O(3) quantum rotors on the two-leg ladder

Each site of the infinite two-leg ladder has a unit vector n with 3 components, whose squared angular momentum L² has levels l(l + 1). A site has 2 leg bonds and 1 rung bond.
H = ½ Σ L_i² − 3 Σ_leg n_i·n_j − 3 Σ_rung n_i·n_j.
Bound the ground-state energy per site, e.

Bounds are rounded outwards (lower ones down, upper ones up). Gaps come from the printed bounds.

Write the coupling as −(9/2)n·γn, where the matrix γ has 1/3 on leg bonds and 1/3 on rung bonds. Then −1 ≤ γ ≤ 1, and dropping L² gives e ≥ −9/2. Next give each bond the share |γ_ij| of its ends' kinetic energy. Its ground state is rotation invariant, and there it is |γ_ij| times the pendulum L² − 9 cos θ, with cos θ = n_i·n_j, which is tridiagonal on the zonal harmonics C_l, since cos θ C_l = ((l + 1)C_(l+1) + l C_(l−1))/(2l + 1). Its off-diagonal entries are negative, so putting any positive numbers in place of the C_l bounds it by the least ratio of a row's value to its C_l. Successive ratios C_l/C_(l−1) = 0.586, 0.36, 0.235, 0.163, 0.135, 1, 1, … give at least −5.28. The shares add up to ½ per site, so e ≥ −2.640.

Completing a square gives L_i² ≥ div F_i − F_i² for any tangent field F_i. For a matrix B = b(γ), let F_i be the part of (Bn)_i tangent to the sphere, and s = n_i·(Bn)_i. Then L_i² ≥ 2(B_ii − s) + s² − (Bn)_i², and s² − 2s ≥ −1. What is left of H is a quadratic form in unit vectors, which its extreme eigenvalue bounds, so
e ≥ tr b − 1/2 − ½ max(b² + 9γ),
with the trace taken per site and the maximum over −1 ≤ γ ≤ 1. Closed walks, with steps u = 1/3 and v = 1/3, give tr γ² = 2u² + v² = 1/3, tr γ⁴ = 6u⁴ + 12u²v² + v⁴ = 19/81 and tr γ⁶ = 20u⁶ + 90u⁴v² + 30u²v⁴ + v⁶ = 47/243, while tr γ = tr γ³ = tr γ⁵ = 0.
b = 2.43 − 1.85γ has tr b = 2.43 and b² + 9γ = 5.9049 + 0.009γ + 3.4225γ² ≤ 9.337, so e ≥ −2.739.
b = 2.96 − 1.82γ − 0.81γ² has tr b = 2.69 and b² + 9γ = 8.7616 − 1.7744γ − 1.4828γ² + 2.9484γ³ + 0.6561γ⁴ ≤ 9.109, so e ≥ −2.365.
b = 3.01 − 1.5γ − 0.76γ² − 0.5γ³ has tr b ≈ 2.75667 and b² + 9γ = 9.0601 − 0.03γ − 2.3252γ² − 0.73γ³ + 2.0776γ⁴ + 0.76γ⁵ + 0.25γ⁶ ≤ 9.063, so e ≥ −2.275.
The spherical model's b = √(9 − 9γ) has tr b ≥ 2.8057 by Gauss quadrature, so e ≥ −2.195, which is the spin-wave energy less 1/2, but for rounding and the error of that quadrature.

From above, independent rotors with |ψ|² = exp(κ cos θ) have ⟨cos θ⟩ = m(κ) = coth κ − 1/κ and energy ¼κm − (9/2)m². At κ = 5.4, m = 0.81486 and e ≤ −1.887. The bound from a Jastrow state, |ψ|² = exp(−0.46 × potential energy), is only −0.876.

The table collects the lower bounds, by the degree of b. Gaps to −1.887 are relative to the best trial state's |e|, 1.887.
method | e ≥ | gap | seconds
single bonds | −2.640 | 40% | –
degree 1 | −2.739 | 45% | 0.007
degree 2 | −2.365 | 25% | 0.01
degree 3 | −2.275 | 21% | 0.009
degree 5 | −2.229 | 18% | 0.03
degree 8 | −2.209 | 17% | 0.08
square root | −2.195 | 16% | 0.1
So −2.195 ≤ e ≤ −1.887. Second-order perturbation theory gives −(9 + 1/2 × 9)/6 ≈ −2.250, below the proved floor. Spin waves give −9/2 + 2.806 ≈ −1.69, above a trial state.

With the coupling scaled, and the better lower bound's gap relative to the size of the upper bound:
factor | e ≥ (bonds) | e ≥ (square root) | e ≤ | state | gap
1/8 | −0.0990 | −0.0546 | −0.0326 | Jastrow | 67%
1/4 | −0.341 | −0.221 | −0.112 | Jastrow | 97%
1/2 | −1.017 | −0.767 | −0.527 | product | 46%
2 | −6.26 | −5.54 | −5.14 | product | 7.8%
4 | −14.03 | −12.89 | −12.37 | product | 4.2%
16 | −63.80 | −61.28 | −60.37 | product | 1.5%